Moment hierarchy for the spin-1 Heisenberg model on a bond-depleted body-centred cubic lattice, J = (1, 1, 1)

Spins 1 sit on an infinite body-centred cubic lattice with 2/5 of its bonds removed. Its 3D cell has five sites (A1 to A4, B), and A2(−1,0,0) is A2 shifted by (−1,0,0) cells. Each cell's twelve bonds form three symmetry classes:
class 1, J₁ = 1: A1–A2(−1,0,0), A1–A4, A2–A3(−1,0,0), A3–A4 (making chains)
class 2, J₂ = 1: A1–A2, A1–A4(−1,0,0), A2–A3, A3–A4(1,0,0) (making chains)
class 3, J₃ = 1: A1–B(0,−1,1), A2–B(0,0,1), A3–B, A4–B(0,−1,0) (making four-arm stars)
H = Σ J Sᵢ·Sⱼ counts each bond once, with ħ = 1. Bound the ground-state energy per site, e.

Bounds and proved ranges are rounded outwards (lower ends down, upper ends up), and a tiny safety margin can shift even round values. Gaps and percentages come from the printed numbers.

Let c₁, c₂, c₃ be the means of ⟨S·S⟩ over each class. Then e = 0.8 c₁ + 0.8 c₂ + 0.8 c₃. Squares give a first bound. Their four-spin terms cancel by S×S = iS, and an unbonded pair is given its extreme S·S.
Let S be A1's spin, and L₁ the sum over A2(−1,0,0), A4, L₂ the sum over A2, A4(−1,0,0) and L₃ the spin of B(0,−1,1). For U = −5.4 S − 0.9 L₁ − 0.9 L₂ − L₃ + iS×(0.9 L₁ + 0.9 L₂ + L₃) and V = 5.4 + S·(0.9 L₁ + 0.9 L₂ + L₃),
  0 ≤ U†·U + V² = 87.48 + 26.73 S·L₁ + 26.73 S·L₂ + 29.4 S·L₃ + 2.43 L₁² + 4.86 L₁·L₂ + 5.4 L₁·L₃ + 2.43 L₂² + 5.4 L₂·L₃ + 3L₃².
On average S·L₁ = 2c₁, S·L₂ = 2c₂, S·L₃ = c₃, L₁² ≤ 6, L₁·L₂ ≤ 4, L₁·L₃ ≤ 2, L₂² ≤ 6, L₂·L₃ ≤ 2 and L₃² = 2, so 53.46 c₁ + 53.46 c₂ + 29.4 c₃ ≥ −163.68.
Let S be B's spin, and L₃ the sum over A1(0,1,−1), A2(0,0,−1), A3, A4(0,1,0). For U = −5S − L₃ + iS×L₃ and V = 5 + S·L₃,
  0 ≤ U†·U + V² = 75 + 27S·L₃ + 3L₃².
On average S·L₃ = 4c₃ and L₃² ≤ 20, so 108c₃ ≥ −135.
Multiplying by 0.01496 and 0.003334 and adding gives e ≥ −2.89875 + R, with the remainder R = 0.00024 c₁ + 0.00024 c₂ + 0.00011 c₃ (rounded away from zero). Since c₁ ≥ −2, c₂ ≥ −2 and c₃ ≥ −2, R ≥ −0.00118. So e ≥ −2.9000.

Any state bounds e from above. These repeat a unit along the given cell vectors, perhaps with commuting or disjoint gates on top, so that interval arithmetic can evaluate them on the infinite lattice.
optimized unit | repeated by | e ≤
ten unentangled spins | (1,0,0) (1,−1,1) (0,1,1) | −2.4 + 10⁻⁶
ten spins with 24 commuting gates exp(−iθSᶻSᶻ), one a bond, in local axes | (1,0,0) (1,−1,1) (0,1,1) | −2.6614
two 10-site clusters | (2,0,0) (1,−1,1) (0,1,1) | −2.5686
two 10-site clusters joined by six 3-site and one 2-site gate | (2,0,0) (1,−1,1) (1,−1,−1) | −2.6484

The matrix ⟨P†Q⟩ over any list of operators is positive semidefinite in every state. A ground state averaged over symmetries keeps its energy, so entries can be equated under translations and 4 point operations, and many vanish or coincide by spin symmetries and time reversal. Optimizing over the remaining entries, or moments, is a semidefinite program, whose dual certificate is verified in interval arithmetic. Lists are centred on A1 and B, with 1 included, and reach is the sum of an operator's sites' distances from the centre, in bonds. For example, with A1, A4, A2 as sites 0 to 2, the matrix's real part, summed over components, includes
P \ Q | S₀ | S₁ | S₂ | iS₀×S₁ | iS₀×S₂
S₀ | 2 | c₁ | c₂ | −c₁ | −c₂
S₁ | c₁ | 2 | ⟨S₁·S₂⟩ | c₁ | 0
S₂ | c₂ | ⟨S₁·S₂⟩ | 2 | 0 | c₂
iS₀×S₁ | −c₁ | c₁ | 0 | 4 − c₁ − ⟨(S₀·S₁)²⟩ | 2⟨S₁·S₂⟩ − Re⟨(S₀·S₁)(S₀·S₂)⟩
iS₀×S₂ | −c₂ | 0 | c₂ | 2⟨S₁·S₂⟩ − Re⟨(S₀·S₁)(S₀·S₂)⟩ | 4 − c₂ − ⟨(S₀·S₂)²⟩

rung | operators added (how many at each centre) | moments | e ≥ | relative gap to −2.6614 | uncertified c₁, c₂, c₃ | seconds
1 | Sᵢ to reach 1 (6+5) | 12 | −4.8001 | 80% | −2.000, −2.000, −2.000 | <0.1
2 | Sᵢ to reach 2 (18+21) | 65 | −4.8001 | 80% | −2.000, −2.000, −2.000 | <0.1
3 | Sᵢ·Sⱼ on bonds to reach 3 (24+20) | 210 | −4.8001 | 80% | −2.000, −2.000, −2.000 | <0.1
4 | Sᵢ×Sⱼ on bonds to reach 1 (5+4) | 210 | −2.9163 | 9.6% | −1.200, −1.200, −1.245 | <0.1
5 | rank-2 SᵢSⱼ on bonds to reach 1 (5+4) | 210 | −2.9163 | 9.6% | −1.200, −1.200, −1.245 | <0.1
6 | products of spins two steps apart to reach 2 (66+66) | 983 | −2.8108 | 5.6% | −1.157, −1.157, −1.199 | 0.7
7 | three-spin products to reach 2 (40+24) | 1126 | −2.8043 | 5.4% | −1.157, −1.157, −1.192 | 1
8 | Sᵢ to reach 4 (101+95); Sᵢ×Sⱼ on bonds to reach 3 (24+20); rank-2 SᵢSⱼ on bonds to reach 3 (24+20) | 4407 | −2.7531 | 3.4% | −1.143, −1.143, −1.155 | 22
Rank 2 is the symmetric traceless part of the tensor product, and pairs two steps apart get all three products. Three-spin products live on connected triples, as Sᵢ(Sⱼ·Sₖ) and Sᵢ·(Sⱼ×Sₖ). The levels of a five-arm star require 2c₁ + 2c₂ + c₃ ≥ −6, but rungs 1, 2, 3, 4 and 5 have −10.000, −10.000, −10.000, −6.045 and −6.045. Rung 6 has −5.827.

Starting from rung 7's −2.8043, each group of operators is either dropped or extended by one shell, and the extensions' gains were used to choose rung 8:
operators | e ≥ if dropped | next reach (how many) | moments | e ≥ if extended
Sᵢ | −2.9125 | 3 (47+49) | 2039 | −2.7734
Sᵢ·Sⱼ on bonds | −2.8158 | 5 (61+84) | 2224 | −2.8036
Sᵢ×Sⱼ on bonds | −2.8421 | 3 (24+20) | 1788 | −2.7757
rank-2 SᵢSⱼ on bonds | −2.8043 | 3 (24+20) | 1788 | −2.8043
products of spins two steps apart | −2.8925 | not run | – | –
three-spin products | −2.8108 | not run | – | –
Dropping Sᵢ costs most, 0.1082 or 76% of that rung's gap. Of the extensions that were run, that of Sᵢ gains most, 0.0309 or 22% of that rung's gap. Adding Sᵢ×Sⱼ on bonds gained 1.8838 at first, but only 0.0378 of that is lost by dropping them now.

Rung 8 raises the −2.9000 worked out above to −2.7531, with a separate certificate that isn't printed. So −2.7531 ≤ e ≤ −2.6614, which is 0.2614 to 0.3531 below the unentangled state's −2.4. Quantum Monte Carlo on 1440 sites at temperature 1/20 gives an uncertified −2.7093 ± 0.0002, 48% of the way from the lower bound to the upper. Minimizing and maximizing a mean under rung 7 and e ≤ −2.6614 bounds it too.
symmetry-averaged mean | rung 8, uncertified | best trial state | proved range
c₁ | −1.143 | −1.099 | −1.333 to −0.836
c₂ | −1.143 | −1.099 | −1.333 to −0.836
c₃ | −1.155 | −1.128 | −1.251 to −0.904
S·S on A1–A1(1,0,0) (2 steps) | 0.913 | not run | ≥ 0.487
S·S on A1–A2(0,−1,0) (2 steps) | 0.872 | not run | ≥ 0.152
S·S on A1–A3(0,−1,0) (3 steps) | −0.865 | not run | −1.328 to 0.106
S·S on A1–B(1,−1,1) (3 steps) | −0.889 | not run | not run
S·S on A1–A4(0,−1,0) (4 steps) | 0.858 | not run | not run

At other values of the spin S, rung 7 and a state with commuting gates, its repeating unit and angles chosen afresh for each row, give these bounds, beside the rung's uncertified means, all divided by S²:
S | e/S² ≥ | e/S² ≤ | relative gap | c₁ | c₂ | c₃ | S·S on A1–A1(1,0,0)
1/2 | −3.2600 | −2.9465 | 11% | −1.33 | −1.33 | −1.42 | 0.87
3/2 | −2.6599 | −2.5715 | 3.4% | −1.10 | −1.10 | −1.12 | 0.95
2 | −2.5906 | −2.5276 | 2.5% | −1.08 | −1.08 | −1.09 | 0.96
5/2 | −2.5502 | −2.5016 | 1.9% | −1.06 | −1.06 | −1.07 | 0.97
3 | −2.5238 | −2.4843 | 1.6% | −1.05 | −1.05 | −1.06 | 0.97